A random-field ferromagnet on the Cairo pentagonal lattice, repeating every 24 sites

The infinite Cairo pentagonal lattice has sites (0,0), (4,4) of type A and (1,−3), (−3,−1), (3,1), (−1,3) of type B, repeated with periods (8,0) and (0,8), with metric R² = x² + y². Spins σ = ±1 have H = −Σ J σσ′ − Σ η σ, with bonds on the pairs at R² = 8 and those at 10. The couplings have periods (16,0) and (0,16). A cell's sites are a (1,−3), b (9,−3), c (−3,−1), d (5,−1), e (0,0), f (8,0), g (3,1), h (11,1), i (−1,3), j (7,3), k (4,4), l (12,4), m (1,5), n (9,5), o (−3,7), p (5,7), q (0,8), r (8,8), s (3,9), t (11,9), u (−1,11), v (7,11), w (4,12), x (12,12). Two letters name a bond, which may cross into the next cell. Unless listed, J = 1 and η = 0.

Sample 1: η = −1 on c, f, r; η = 1 on v, w; η = −2 on i; η = 2 on j, q; η = −3 on d; η = 3 on a, t, u; η = −4 on x.
Sample 2: η = −1 on a, d, j, w; η = 1 on o; η = −2 on u; η = 2 on n; η = −3 on l; η = 3 on m, t; η = 4 on f, k.
Sample 3: η = −1 on b, m, n; η = 1 on k, v; η = −2 on e, g; η = 2 on a, h, l, s; η = −3 on c, p, r, x; η = 3 on q; η = 4 on w.
Sample 4: η = −2 on i, p, s; η = 2 on q; η = −3 on m, o; η = 3 on b, j.

Bound each sample's ground-state energy per cell, E₀, over all configurations of the infinite lattice.

Per cell, E = −S + 2W, where S is the sum of the strengths |J| and |η|, and W is that sum over the broken (positive) terms. A path of bonds between opposite fields, written [a…b], must break a bond or an end's field. If such paths are weighted so that those through each term add to at most its strength, their total weight is at most W. Those tried here repeat no letter and have at most 6 terms.

Sample 1 has S = 67. Its shortest candidates have 3 terms ([dw], [fj], [rt], [rv], [tx], [ux]), and the best weights give W ≥ 5. Breaking dw, fj, tx, ux, r in every cell (a single letter is a field) would pay for these, but gives [aec] no break. Allowing up to 4, 5, 6 terms (21, 56, 137 candidates) gives 8, 10, 11.
The certificate puts weight 1 on [dw], [fj], [rt], [tx], [ux], [imq], [aecx], [dgkj], [awvbx], [chloq], [ilnrv]. So E₀ ≥ −67 + 2·11 = −45.
Setting σ = −1 only on b, c, d, e, f, g, h, i, l, x breaks ae, bv, dw, fj, gk, im, ln, lo, tx, ux, r, so W = 11 and E₀ = −45. The shortest paths proved 45% of W. A ground state can break terms with spare strength only at zero density, and here these are au, bf, df, eg, ei, fh, jn, km, kp, ot, pr, ps, qs, qu, sw, a, d, t, u.

Sample 2 has S = 66. Its shortest candidates have 3 terms ([df], [fj], [jk], [jn], [ln], [lo]), and the best weights give W ≥ 4. Breaking df, ln, lo, j in every cell would pay for these, but gives [dgk] no break. Allowing up to 4, 5 terms (15, 42 candidates) gives 8, 9.
The certificate puts weight 1 on [df], [fj], [ln], [lo], [fhl], [mqu], [txu], [aeim], [kpsw]. So E₀ ≥ −66 + 2·9 = −48.
Setting σ = +1 on the whole cell breaks a, d, j, l, u, w, so W = 9 and E₀ = −48. The shortest paths proved 44% of W.

Sample 3 has S = 76. Its shortest candidates have 3 terms ([ae], [bv], [ch], [gk], [km], [kp], [ln], [mq], [ps], [rv]), and the best weights give W ≥ 7. Breaking ae, ch, ln, mq, ps, k, v in every cell would pay for these, but gives [aux] no break. Allowing up to 4, 5 terms (36, 100 candidates) gives 12, 13.
The certificate puts weight 1 on [ae], [ch], [gk], [ln], [mq], [ps], [aux], [bfh], [eil], [gdw], [rvw], [vbx], [qotr]. So E₀ ≥ −76 + 2·13 = −50.
Setting σ = +1 only on a, q, s, u, v, w breaks ae, bv, dw, mq, oq, ps, rv, ux, h, k, l, so W = 13 and E₀ = −50. The shortest paths proved 54% of W.

Sample 4 has S = 60. Its shortest candidates have 3 terms ([mq], [oq], [qs]), and the best weights give W ≥ 2. Breaking q in every cell would pay for these, but gives [jkm] no break. Allowing up to 4, 5, 6 terms (7, 17, 47 candidates) gives 3, 6, 8.
The certificate puts weight 1 on [oq], [qs], [jkp], [bvrp], [bxto], [jnlo], [bfdws], [ilhfj]. So E₀ ≥ −60 + 2·8 = −44.
Setting σ = +1 only on j breaks fj, jk, jn, b, q, so W = 8 and E₀ = −44. The shortest paths proved 25% of W. Strength is spare on ae, au, aw, ce, ch, cx, dg, eg, ei, gk, im, km, mq, nr, ps, qu, rt, ux, vw, i, m.

All this took 0.2 s, with the cell's paths already listed.